A bulk donor with Rashba coupling, in a Zeeman field

In effective atomic units, H = ½p² + 0.4(σ_xp_y − σ_yp_x) − σ_z − 1/r, with Pauli matrices σ. Enclose E, the lowest level with J_z = L_z + σ_z/2 = 1/2 and odd parity in z, in the 3D continuum.

Bounds are rounded outwards (lower ones down, upper ones up). Gaps and percentages come from the printed numbers.

Without the attraction, H₀ has the lowest band ½p² − √((0.4p_y)² + (0.4p_x)² + 1²). At its minimum the spin lies along the field, and the energy is E₀ = −1.

Absorbing the coupling into a matrix gauge field costs at most (0.16 + 0.16)/2, so the diamagnetic inequality in z > 0 gives E ≥ −0.125 − 0.16 − 1 = −1.285. Giving 0.42p² to the attraction puts its lowest level in this sector, n = 2, at −0.125/0.84. Then the band of H₀ − 0.42p² starts at −1. Together, E ≥ −1.1489. From above, the trial function r e^(−λr) with nℓ, m, spin = 2p, 0, ↑ has ⟨H⟩ = 0.5λ² − 0.5λ − 1, and λ = 0.5 gives E ≤ −1.125.

To prove E ≥ ε, show that H − ε has no negative eigenvalue. For a share t of the kinetic energy, write H − ε = [t(p² + λ²)/2 − 1/r] + W. The bracket is diagonal in the Sturmians, which are Coulomb functions with the common exponent λ and ⟨1/r⟩ = 1. Its entries are tλn − 1, with n = radial nodes + ℓ + 1, so only the first few are negative. If W ≥ 0, then W ≥ WP(PWP)⁻¹PW for any projector P (Aronszajn), and with P on a few Sturmians that leaves a finite matrix. For one function φ, with w = ⟨s, Wφ⟩ on each Sturmian s, the determinant changes sign, so that one negative eigenvalue is lifted, if ⟨φ, Wφ⟩ + Σw²/(tλn − 1) < 0. Sturmians left out of a table have w = 0.

Project on one mixture φ = Σ c·s of Sturmians s, at t = 0.74, λ = 0.6 and ε = −1.136. Then the band of H₀ − 0.37p² starts at −1. That covers ε + tλ²/2 = −1.0028. With ⟨X⟩ for ⟨s, Xφ⟩ at λ = 0.6,
  w = ⟨s, Wφ⟩ = 0.156·n·c + 0.956⟨1⟩ + 0.4⟨σ_xp_y − σ_yp_x⟩ − ⟨σ_z⟩.
s (nℓ, m, spin) | c | ⟨1⟩ | ⟨σ_xp_y − σ_yp_x⟩ | ⟨σ_z⟩ | w | tλn − 1 | w²/(tλn − 1)
2p, 0, ↑ | 20 | 75.00 | −1.414 | 75.00 | 2.374 | −0.112 | −50.32
3p, 0, ↑ | −5 | −58.333 | 0 | −58.333 | 0.2267 | 0.332 | 0.15
3d, 1, ↓ | 1 | 5.0000 | −28.284 | −5.0000 | −1.066 | 0.332 | 3.423
4p, 0, ↑ | 0 | 13.176 | 0.44721 | 13.176 | −0.4009 | 0.776 | 0.21
4d, 1, ↓ | 0 | −2.0412 | 8.6603 | 2.0412 | −0.5285 | 0.776 | 0.36
4f, 0, ↑ | 0 | 0 | −1.3416 | 0 | −0.5366 | 0.776 | 0.37
Here Σ cw = 45.28 and the last column sums to −45.81. Their total is negative, which lifts the only negative eigenvalue, so E ≥ −1.136.

Now P takes all Sturmians with n ≤ N. The upper bound is Rayleigh–Ritz's in the same shells, with its own λ, and both are checked in interval arithmetic.
N | functions | λ | t | lower | upper | gap/binding | seconds, given λ
2 | 1 | 0.6 | 0.82 | −1.149 | −1.1250 | 0.18 | 0.009
3 | 3 | 0.7 | 0.54 | −1.1343 | −1.13248 | 0.014 | 0.009
4 | 6 | 0.55 | 0.85 | −1.13339 | −1.132995 | 0.0030 | 0.009
6 | 15 | 0.8 | 0.41 | −1.1330838 | −1.1330735 | 7.7e-5 | 0.009
8 | 28 | 0.8 | 0.41 | −1.133078121 | −1.133078024 | 7.3e-7 | 0.01
The binding energy obeys 0.133078024 ≤ E₀ − E ≤ 0.133078121, and relative gaps use its lower end. The earlier lower bounds fall short of the best upper one by 114% (diamagnetic inequality), 12% (shared kinetic energy) and 2.2% (mixture).

Perturbation theory from −1/8 adds −1 at first order, and −0.16 (ℓ = 2) at second order. Its total, −1.285, is below the best lower bound by 114% of the binding energy.

Keeping only the lowest angular momenta, at N = 6 and the same λ, with t searched afresh:
max ℓ | its weight in ψ at N = 8 (uncertified) | lower | upper
1 | 0.99445 | −1.183 | −1.1249
2 | 0.00405 | −1.13366 | −1.13282
3 | 0.00149 | −1.13326 | −1.133060
4 | 6.3e-6 | −1.1330841 | −1.1330731

The best Ritz function's moments (uncertified), with the first trial's in brackets, are ⟨1/r⟩ ≈ 0.265 (0.250), ⟨r⟩ ≈ 4.71 (5.00), ⟨σ_xp_y − σ_yp_x⟩ ≈ −0.0438 (0) and ⟨σ_z⟩ ≈ 0.992 (1.00).

Varying the Zeeman field:
Zeeman field | E₀ | binding at least | at most
0 | −0.08 | 0.15958 | 0.15960
0.5 | −0.5 | 0.14113 | 0.14114
1 | −1 | 0.13307 | 0.13308
2 | −2 | 0.12902 | 0.12903
4 | −4 | 0.12700 | 0.12702

The sector's lowest level of H + gσ_z is concave in g, and its slope is the mean ⟨σ_z⟩. So the chords between lower bounds at ±g and E ≤ −1.133078024 enclose that mean.
g | lower at g | lower at −g | mean ≥ | ≤
0.3 | −0.836550710 | −1.431205230 | 0.9884 | 0.9938
0.03 | −1.103329135 | −1.162841712 | 0.99162 | 0.99213
0.003 | −1.130102543 | −1.136053844 | 0.99182 | 0.99194